Lower bounds from spin-reflection positivity for a 16-site piece of the square lattice in the attractive Hubbard model

The sites, with one orbital each, lie on a square grid:

 1   2   3   4
 5       6   7   8
 9  10      11  12
13  14  15  16

The 19 nearest-neighbour bonds are 1–2–3–4, 6–7–8, 9–10, 11–12, 13–14–15–16, 1–5, 3–6, 4–7, 5–9, 7–11, 8–12, 9–13, 10–14 and 11–16. The Hamiltonian is H = −t Σ hᵢⱼ + U Σ nᵢ↑nᵢ↓, where hᵢⱼ = Σσ (c†ᵢσ cⱼσ + h.c.) hops along a bond. Here t = 1 and U = −6, so energies are in units of t.

E(N) is the lowest energy of this finite lattice model with N electrons. We certify E(4) and its even neighbours.

Bounds are rounded outwards (lower ones down, upper ones up), unless marked ≈. Differences and percentages come from the printed numbers, and errors marked < are rounded up.

Every multiplet of 4 electrons has a state with two of each spin. Its amplitudes form a 120×120 matrix W, indexed by the up and down occupations a and b. H acts as L(W) = TW + WT + D∘W, where T is the one-body operator for two spinless fermions, ∘ multiplies entries and D(a, b) = −6a·b. So D is minus a Gram matrix.

Replacing a Hermitian W by |W| can't raise that term and changes no other, so some lowest state has W₀ ⪰ 0 (Lieb). If W ≻ 0 and L(W) ⪰ eW, then E(4) tr(W₀W) = tr(W₀L(W)) ≥ e tr(W₀W). This matrix form of Barta's bound needs only 120×120 factorizations for 14,400 amplitudes. The one-electron levels are ±2.569, ±2.286, ±1.884, ±1.339, ±1.223, ±0.544, ±0.203 and 0 (twice). W = 1 has L(W) = 2T − 12, so the lowest two give e ≈ 2×(−4.855) − 12 = −21.710. The best determinant found gives −14.37901 and a converged Lanczos vector −15.32339. Errors below are measured from the latter, as shares of the correlation energy between the two, 0.94438.

The matrix exp(−βT) is a number-projected BCS state, and multiplying its entries by exp(−gD), a Gutzwiller factor, keeps it positive. With tr W² = 1 and δ = 10⁻⁷ added to the diagonal, the largest e and the Rayleigh quotient bracket E(4) (a dash is below −100):

β | g = 0 | g = 0.05 | g = 0.1 | g = 0.2 | g = 0.3
0.15 | [−18.4, −14.0] | [−19.0, −13.6] | [−19.6, −13.2] | [−20.5, −12.7] | [−21.0, −12.4]
0.3 | [−18.4, −14.74] | [−17.2, −14.52] | [−18.0, −14.1] | [−19.3, −13.3] | [−20.3, −12.8]
0.4 | [−30, −14.75] | [−16.29, −14.79] | [−17.1, −14.52] | [−18.7, −13.7] | [−19.8, −13.0]
0.7 | [–, −13.9] | [−27, −14.76] | [−16.4, −14.98] | [−17.2, −14.41] | [−18.7, −13.5]
1.5 | [–, −12.5] | [−39, −13.7] | [−22.9, −14.57] | [−17.5, −14.91] | [−17.6, −14.1]
3 | [–, −11.9] | [−46, −13.0] | [−29, −14.0] | [−20.8, −14.84] | [−20.7, −14.3]

The best lower bound here, at β = 0.4 and g = 0.05, errs by 102%, and the best upper bound, at β = 0.7 and g = 0.1, by 36%. Lanczos vectors grown from W = 1 needn't be positive, so δ is tuned for their lower bounds.

steps | least eigenvalue of W | δ | E(4) ≥ | error | E(4) ≤ | error
4 | 0.005 | 0.03 | −16.30 | 103% | −14.883 | 47%
8 | −0.009 | 0.1 | −17.15 | 193% | −15.192 | 14%
12 | −0.009 | 0.03 | −18.67 | 354% | −15.288 | 3.7%
16 | −0.02 | 0.3 | −19.86 | 480% | −15.3141 | 0.98%
24 | −2×10⁻⁴ | 0.003 | −16.59 | 134% | −15.32329 | 0.011%
32 | 10⁻⁴ | 3×10⁻⁵ | −15.420 | 10% | −15.32339 | <0.002%

After 103 Lanczos steps, W's eigenvalues begin 0.682, 0.365, 0.246, 0.238 and 0.211. With δ = 10⁻⁹ it proves −15.32340 ≤ E(4) ≤ −15.32339, in 0.1 s. Other sectors go the same way.

N | size of W | free electrons | E(N) ≥ | E(N) ≤ | E(N) − E(N − 2)
2 | 16 | −5.138 | −7.7901 | −7.7900 | –
4 | 120 | −9.710 | −15.3234 | −15.3233 | [−7.5334, −7.5332]
6 | 560 | −13.478 | −22.5529 | −22.5528 | [−7.2296, −7.2294]

So at N = 4 the next pair costs 0.3036 to 0.3040 more than the last, against 0.804 for free electrons.